Low levels of the cut-off Coulomb potential, bounded by tangent power laws

In the continuum in three dimensions, H = −½∇² + V(r) in atomic units, with V(r) = −1/(r + 5). A level (n,ℓ) has n radial nodes and angular momentum ℓ. Bound (0,0), (0,1), (1,0), (2,0), (1,2), (0,4), (2,1), (1,3) and (3,0), with errors relative to each level's binding energy.

Bounds are rounded outwards (lower ones down, upper ones up). Errors and gaps come from the printed numbers.

Here V′ = 1/(5 + r)² is positive, and V″ = −2/(5 + r)³. If V is a convex function of h(r), each tangent c + a h lies below V and bounds every level from below, by min–max. Concavity gives upper bounds. Any contact radius t is valid. The tables round the best t, and give the tangent's a and c, the level in the potential a h, and the bound that results. Errors are measured from the middle of the node count's intervals, in the last table.

For h = −1/r, rV″ + 2V′ = 10/(5 + r)³ is positive, so V is convex in h. Then a = t²/(5 + t)² and c = −5/(5 + t)². The Coulomb levels give E ≥ c − 0.5a²/N², with N = n + ℓ + 1. This is best where t³V′ = t³/(5 + t)² equals N².
level | N | t | a | c | level of a h | lower | error
(0,0) | 1 | 4.5 | 0.22438 | −0.05540 | −0.02517 | −0.0806 | 14%
(0,1) | 2 | 9.4 | 0.4261 | −0.02411 | −0.02270 | −0.0469 | 7.9%
(1,0) | 2 | 9.4 | 0.4261 | −0.02411 | −0.02270 | −0.0469 | 30%
(2,0) | 3 | 15.7 | 0.57525 | −0.01167 | −0.01838 | −0.0301 | 35%
(1,2) | 4 | 24 | 0.6849 | −0.00595 | −0.01466 | −0.0207 | 11%
(0,4) | 5 | 33 | 0.75416 | −0.003463 | −0.011375 | −0.01484 | 2.0%
(2,1) | 4 | 24 | 0.6849 | −0.00595 | −0.01466 | −0.0207 | 22%
(1,3) | 5 | 33 | 0.75416 | −0.003463 | −0.011375 | −0.01484 | 7.0%
(3,0) | 4 | 24 | 0.6849 | −0.00595 | −0.01466 | −0.0207 | 37%

For h = r², rV″ − V′ = −(5 + 3r)/(5 + r)³ is negative, so V is concave in h. Then a = 0.5/(t(5 + t)²) and c = −0.5(10 + 3t)/(5 + t)². The oscillator gives E ≤ c + M√(0.5a), with M = 4n + 2ℓ + 3. This is best where t³V′ = t³/(5 + t)² equals 0.25M².
level | M | t | a | c | level of a h | upper | error
(0,0) | 3 | 6.8 | 0.0005281 | −0.10916 | 0.04875 | −0.0604 | 15%
(0,1) | 5 | 12.3 | 0.0001358 | −0.07835 | 0.04120 | −0.0371 | 15%
(1,0) | 7 | 19.4 | 0.00004329 | −0.05728 | 0.03257 | −0.0247 | 32%
(2,0) | 11 | 39 | 6.622×10⁻⁶ | −0.03280 | 0.02002 | −0.0127 | 43%
(1,2) | 11 | 39 | 6.622×10⁻⁶ | −0.03280 | 0.02002 | −0.0127 | 32%
(0,4) | 11 | 39 | 6.622×10⁻⁶ | −0.03280 | 0.02002 | −0.0127 | 13%
(2,1) | 13 | 51 | 3.126×10⁻⁶ | −0.02599 | 0.01625 | −0.0097 | 43%
(1,3) | 13 | 51 | 3.126×10⁻⁶ | −0.02599 | 0.01625 | −0.0097 | 30%
(3,0) | 15 | 65 | 1.570×10⁻⁶ | −0.02092 | 0.01329 | −0.0076 | 50%

For h = r, V″ = −2/(5 + r)³ is negative, so V is concave in h. Then a = 1/(5 + t)² and c = −(5 + 2t)/(5 + t)². By scaling, E ≤ c + 0.5ε(2a)^(2/3), where ε is a node-count bound for −∇² + r.
level | ε | t | a | c | level of a h | upper | error
(0,0) | 2.3382 | 6.2 | 0.007972 | −0.13871 | 0.07406 | −0.0646 | 8.6%
(0,1) | 3.3613 | 11.6 | 0.003629 | −0.10234 | 0.06300 | −0.0393 | 9.6%
(1,0) | 4.088 | 17 | 0.002066 | −0.08058 | 0.05263 | −0.0279 | 23%
(2,0) | 5.5206 | 33 | 0.0006925 | −0.04917 | 0.03430 | −0.0148 | 33%
(1,2) | 5.6298 | 35 | 0.0006250 | −0.04688 | 0.03266 | −0.0142 | 24%
(0,4) | 5.7945 | 37 | 0.0005669 | −0.04478 | 0.03150 | −0.0132 | 9.3%
(2,1) | 6.2077 | 44 | 0.0004165 | −0.03873 | 0.02748 | −0.0112 | 34%
(1,3) | 6.3322 | 46 | 0.00038447 | −0.03729 | 0.02657 | −0.0107 | 23%
(3,0) | 6.7868 | 55 | 0.0002778 | −0.03194 | 0.02293 | −0.0090 | 40%

A validated node count gives the true levels. They are shown with the gap between the best bounds above, the uncertified mean radius, and the local power 1 + rV″/V′ there:
level | E between | envelope gap | ⟨r⟩ | power
(0,0) | −0.07068 and −0.07067 | 23% | 6.45 | −0.13
(0,1) | −0.04346 and −0.04345 | 17% | 11.7 | −0.40
(1,0) | −0.03612 and −0.03611 | 53% | 16.4 | −0.53
(2,0) | −0.02222 and −0.02221 | 69% | 29.3 | −0.71
(1,2) | −0.01862 and −0.01861 | 35% | 32.5 | −0.73
(0,4) | −0.014547 and −0.014546 | 11% | 36.7 | −0.76
(2,1) | −0.01699 and −0.01698 | 56% | 38.5 | −0.77
(1,3) | −0.013871 and −0.013870 | 30% | 43.2 | −0.79
(3,0) | −0.01509 and −0.01508 | 78% | 45.1 | −0.80

Of the eight steps between these levels in order of energy, the envelopes prove (0,0) < (0,1). Convexity in −1/r itself (Baumgartner–Grosse–Martin) puts (1,0) above (0,1), (2,1) above (1,2), (1,3) above (0,4) and (3,0) above (2,1), in fact by 0.0073, 0.0016, 0.00068 and 0.0019. Concavity in r² puts (2,0) below (1,2), (1,2) below (0,4) and (2,1) below (1,3), in fact by 0.0036, 0.0041 and 0.0031.